Cutting a 12-site piece of the triangular lattice into fragments: lower bounds in the Hubbard model

The sites, with one orbital each, lie on a triangular grid:

   1           2
 3   4   5   6   7   8
       9  10  11
        12

The 19 nearest-neighbour bonds are 3–4–5–6–7–8, 9–10–11, 1–3, 1–4, 2–6, 2–7, 4–9, 5–9, 5–10, 6–10, 6–11, 7–11, 9–12 and 10–12. The Hamiltonian is H = −t Σ hᵢⱼ + U Σ nᵢ↑nᵢ↓, where hᵢⱼ = Σσ (c†ᵢσ cⱼσ + h.c.) hops along a bond. Here t = 1 and U = 4, so energies are in units of t.

We bound E₀, the lowest energy of this finite lattice model with 12 electrons, using interacting pieces of at most six sites.

Bounds are rounded outwards (lower ones down, upper ones up, after a tiny safety margin that can shift even round values), unless marked “about”. Gaps and percentages come from the printed numbers.

From above, the best determinant found, which breaks spin symmetry with |n↑ − n↓| up to 0.86, gives −6.654 and a Lanczos vector of spin 0 over 853,776 determinants gives E₀ ≤ −8.320, with a hopping energy of −14.5. For a lower bound, put xᵢ = nᵢ − 1 and qᵢ = xᵢ²/2. Since Σxᵢ = 0, the on-site terms equal 4Σqᵢ, and any multiple μΣxᵢ can be subtracted. If H is cut into pieces, E₀ is at least the sum of their lowest eigenvalues, each taken over all electron numbers N and spins S (Anderson's bound).

Start with the bonds. Each term is shared equally among those of the 19 pieces that contain it. Here μ = 0. Like pieces share a row.

piece | how many | N, S | energy ≥
−h₁₃ + 2(q₁ + q₃) | 1 | 2, 0 | −1.2361
−h₁₄ + 2q₁ + q₄ | 4 | 2, 0 | −1.3861
−h₂₆ + 2q₂ + 0.8q₆ | 2 | 2, 0 | −1.4190
−h₄₅ + q₄ + q₅ | 3 | 2, 0 | −1.5616
−h₅₆ + q₅ + 0.8q₆ | 4 | 2, 0 | −1.6001
−h₆,₁₀ + 0.8(q₆ + q₁₀) | 1 | 2, 0 | −1.6397
−h₆,₁₁ + 0.8q₆ + (4/3)q₁₁ | 2 | 2, 0 | −1.5366
−h₇₈ + q₇ + 4q₈ | 1 | 2, 0 | −1.1085
−h₇,₁₁ + q₇ + (4/3)q₁₁ | 1 | 2, 0 | −1.5001

So E₀ ≥ −1.2361 − 4×1.3861 − 2×1.4190 − 3×1.5616 − 4×1.6001 − 1.6397 − 2×1.5366 − 1.1085 − 1.5001 = −28.0252. The pieces' ground states disagree: ⟨q₇⟩ is 0.117 in {7, 8} but 0.195 in {6, 7} (the symmetry-averaged trial state has 0.134). Moving a little of a term to the piece where it contributes the higher energy raises the sum.

The next table tunes the shares, then adds a free-electron piece that spans the whole graph (its minimum is −Σ|one-electron levels|), and then lets overlapping pieces trade terms Sᵢ·Sⱼ, xᵢxⱼ and longer hops that cancel in the sum. Each entry has its own tuned μ. A piece that lies inside a larger one is dropped.

pieces | how many | sites in each | equal | tuned | free piece | trades | gap/hopping energy | seconds
bonds | 19 | 2 | −28.03 | −27.85 | −14.99 | −14.99 | 46% | 1.4
stars (a site and its neighbours) | 6 | 5–6 | −10.46 | −9.47 | −9.47 | −9.25 | 6.4% | 11
connected triples | 35 | 3 | −17.39 | −12.33 | −11.49 | −11.46 | 22% | 10
connected sets of four | 61 | 4 | −16.75 | −10.47 | −10.45 | −10.15 | 13% | 100

For the stars, the three steps remove 46%, 0% and 10% of the equal shares' gap. Without the free piece, the tuned bonds do worse than simply dropping U, which gives about −17.68.

Here is a whole certificate on the stars, with the shares from the column “tuned” rounded. Here μ = 0.52. A piece's slack is its mean in the trial state less its bound.

piece | copies | N, S | energy ≥ | slack
−(h₁₃ + h₁₄ + h₃₄) − 0.39h₄₅ − 0.36h₄₉ − 0.21h₅₉ + 4(q₁ + q₃) + 2.63q₄ + 0.5q₅ + 0.38q₉ − 0.52(x₁ + x₃) − 0.57x₄ − 0.14x₅ − 0.1x₉ | 1 | 5, 1/2 | −1.935 | 0.137
−0.83h₂₆ − 0.29h₂₇ − 0.59h₅₆ − 0.1h₅,₁₀ − 0.49h₆₇ − 0.6h₆,₁₀ − 0.68h₆,₁₁ − 0.35(h₇,₁₁ + h₁₀,₁₁) + 2.71q₂ + 0.66q₅ + 3.2q₆ + 0.79q₇ + 0.75q₁₀ + 2.09q₁₁ − 0.34x₂ − 0.08x₅ − 0.28(x₆ + x₇) − 0.21x₁₀ − 0.35x₁₁ | 1 | 6, 0 | −2.033 | 0.376
−0.17h₂₆ − 0.71h₂₇ − 0.51h₆₇ − 0.14h₆,₁₁ − h₇₈ − 0.65h₇,₁₁ + 1.29q₂ + 0.05q₆ + 3.21q₇ + 4q₈ + 0.68q₁₁ − 0.18x₂ − 0.05x₆ − 0.24x₇ − 0.52x₈ − 0.14x₁₁ | 1 | 5, 1/2 | −1.719 | 0.149
−0.39h₄₅ − 0.22(h₄₉ + h₅₆) − 0.3h₅₉ − 0.15h₅,₁₀ − 0.02h₆,₁₀ − 0.11h₉,₁₀ + 0.66q₄ + 1.61q₅ + 0.22q₆ + 0.52q₉ + 0.04q₁₀ − 0.05x₄ − 0.12x₅ + 0.07x₆ − 0.08x₉ + 0.02x₁₀ | 1 | 5, 1/2 | −0.749 | 0.145
−0.22h₄₅ − 0.42h₄₉ − 0.36h₅₉ − 0.23h₅,₁₀ − 0.25h₉,₁₀ − 0.45h₉,₁₂ − 0.17h₁₀,₁₂ + 0.71q₄ + 0.7q₅ + 2.07q₉ + 0.17q₁₀ + 1.26q₁₂ + 0.1x₄ − 0.05x₅ + 0.01x₁₀ + 0.06x₁₂ | 1 | 4, 0 | −1.049 | 0.128
−0.19h₅₆ − 0.13h₅₉ − 0.52h₅,₁₀ − 0.38h₆,₁₀ − 0.18h₆,₁₁ − 0.64h₉,₁₀ − 0.55h₉,₁₂ − 0.65h₁₀,₁₁ − 0.83h₁₀,₁₂ + 0.53(q₅ + q₆) + 1.03q₉ + 3.04q₁₀ + 1.23q₁₁ + 2.74q₁₂ − 0.13x₅ − 0.26x₆ − 0.34(x₉ + x₁₀) − 0.03x₁₁ − 0.58x₁₂ | 1 | 6, 1 | −2.000 | 0.230

So E₀ ≥ −1.935 − 2.033 − 1.719 − 0.749 − 1.049 − 2.000 = −9.485. The slacks add up to 1.165, which is this certificate's gap, and 32% of that lies in the piece on {2, 5, 6, 7, 10, 11}. The best entry in the table of all the cuts gives −9.25 ≤ E₀ ≤ −8.320.